Density-matrix conditions for a sawtooth ring of 6 triangles in the Hubbard model

The 12 sites have one orbital each, and the 18 bonds are 1–2–3–4–5–6, 1–6, 1–7, 1–8, 2–7, 2–9, 3–9, 3–10, 4–10, 4–11, 5–11, 5–12, 6–8 and 6–12. The Hamiltonian is H = −t Σ hᵢⱼ + U Σ nᵢ↑nᵢ↓, where hᵢⱼ = Σσ (c†ᵢσ cⱼσ + h.c.) hops along a bond. Here t = 1 and U = 3, so energies are in units of t.

We bound E₀, the lowest energy of this finite lattice model with 12 electrons and any spin, by minimizing ⟨H⟩ under conditions that every two-electron density matrix obeys. The dual solutions are verified in interval arithmetic.

Bounds are rounded outwards (lower ones down, upper ones up). Gaps, gains and their percentages come from the printed numbers.

The one-electron levels are −3.236, −2.303 (twice), −0.618 (twice), 0, 1.236, 1.303 (twice), 1.618 (twice) and 2, so 12 free electrons close a shell below a gap of 1.236. The best determinant found, which breaks spin symmetry with |n↑ − n↓| up to 0.39, gives E₀ ≤ −9.088 and a Lanczos vector of spin 0 over 853,776 determinants gives E₀ ≤ −10.507, a correlation energy of 1.419.

Averaged over spin rotations and the 12 permutations of the sites that preserve H, the one- and two-electron density matrices have 517 distinct entries, which fix ⟨H⟩ and are tied by ⟨Σnᵢ⟩ = 12 and ⟨c†c(Σnᵢ − 12)⟩ = 0. Condition D asks for ⟨A†A⟩ ≥ 0 for every combination A of products cc, which gives blocks of 78 singlet and 66 triplet pairs. Alone, it lets all 66 electron pairs take the ground state of two electrons with the one-body terms divided by 11. That energy is at least −0.5516 for a singlet and −0.5036 for a triplet, so E₀ ≥ 66×(−0.5516) = −36.4056. This puts 10.40 electrons in one orbital.

Q does the same for c†c†, and G for c†c less a constant, with 144 charge and 144 spin operators. T1 and T2 ask for ⟨A†A + AA†⟩ ≥ 0 with A made of ccc or of c†cc, in which three-electron terms cancel. Here their terms lie on at most two sites or on one of the 30 connected triples. Symmetry splits the blocks further.

conditions | largest block | seconds | E₀ ≥ | gap/correlation energy
DQ | 25 | 0.7 | −13.497 | 211%
DG | 38 | 1.8 | −11.254 | 53%
DQG | 38 | 2.1 | −11.091 | 41%
DQG + T1 | 49 | 2.8 | −10.929 | 30%
DQG + T2 terms within a bond | 38 | 2.4 | −11.090 | 41%
DQG + T2 terms on any two sites | 106 | 4.0 | −10.884 | 27%
DQG + T1 + T2 | 151 | 7.9 | −10.720 | 15%

The optima found violate the missing conditions by these lowest eigenvalues, for A with a unit vector of coefficients over distinct products of spin orbitals.

optimum | Q (singlet, triplet) | G (charge, spin) | T1 (spin ½, 3/2) | T2 (spin ½, 3/2)
D | −4.6, −4.6 | −12, −52 | −3.8, −2.9 | −23, −22
DQ | imposed | −0.36, −0.48 | −0.12, −0.047 | −0.50, −0.49
DG | −0.079, −0.016 | imposed | −0.035, −0.012 | −0.047, −0.028
DQG | imposed | imposed | −0.028, −0.0093 | −0.041, −0.022
DQG + T1 | imposed | imposed | imposed | −0.020, −0.016

A most violated T2 operator at the DQG optimum has 0.3%, 63.5% and 36.2% of its weight on one, two and three sites. Of the 0.371 that T1 and T2 gain together, T1 alone brings 44% and T2 within bonds 0.3%. Taking one block out of DQG lowers its unrounded bound by 0.375 for G's spin block, 0.100 for Q's singlets, 0.099 for G's charge block, 0.062 for D's singlets, 0.009 for Q's triplets and 0.001 for D's triplets. Some of the uncertified optimal moments compare with the symmetry-averaged trial state's as follows.

moment | DQ | DQG | all five | trial state
⟨n₁⟩ | 0.959 | 0.945 | 0.943 | 0.936
⟨n₇⟩ | 1.041 | 1.055 | 1.057 | 1.065
⟨n₁↑n₁↓⟩ | 0.058 | 0.124 | 0.147 | 0.156
⟨n₇↑n₇↓⟩ | 0.096 | 0.157 | 0.168 | 0.186
⟨h₁₂⟩ | 0.648 | 0.707 | 0.719 | 0.710
⟨h₁₇⟩ | 1.032 | 0.993 | 1.006 | 1.035
⟨S₁·S₂⟩ | −0.172 | −0.080 | −0.068 | −0.055
⟨S₁·S₇⟩ | −0.475 | −0.187 | −0.179 | −0.173
natural occupation 5 | 1.899 | 1.852 | 1.853 | 1.881
natural occupation 6 | 1.880 | 1.760 | 1.727 | 1.816
natural occupation 7 | 0.101 | 0.183 | 0.191 | 0.150
natural occupation 8 | 0.101 | 0.154 | 0.169 | 0.124

As the electron number N varies, the first three rungs give these lower bounds.

N | best determinant | trial spin | E₀ ≤ | DQ | DG | DQG | last gap/correlation energy
8 | −13.244 | 1 | −14.018 | −15.650 | −14.419 | −14.358 | 44%
9 | −12.848 | 1/2 | −13.749 | −15.867 | −14.335 | −14.256 | 56%
10 | −12.095 | 0 | −13.344 | −15.805 | −13.884 | −13.815 | 38%
11 | −10.849 | 1/2 | −12.148 | −15.025 | −12.848 | −12.754 | 47%
12 | −9.088 | 0 | −10.507 | −13.497 | −11.254 | −11.091 | 41%
13 | −6.500 | 1/2 | −7.729 | −10.625 | −8.974 | −8.520 | 64%
14 | −3.939 | 1 | −4.850 | −7.229 | −6.290 | −5.543 | 76%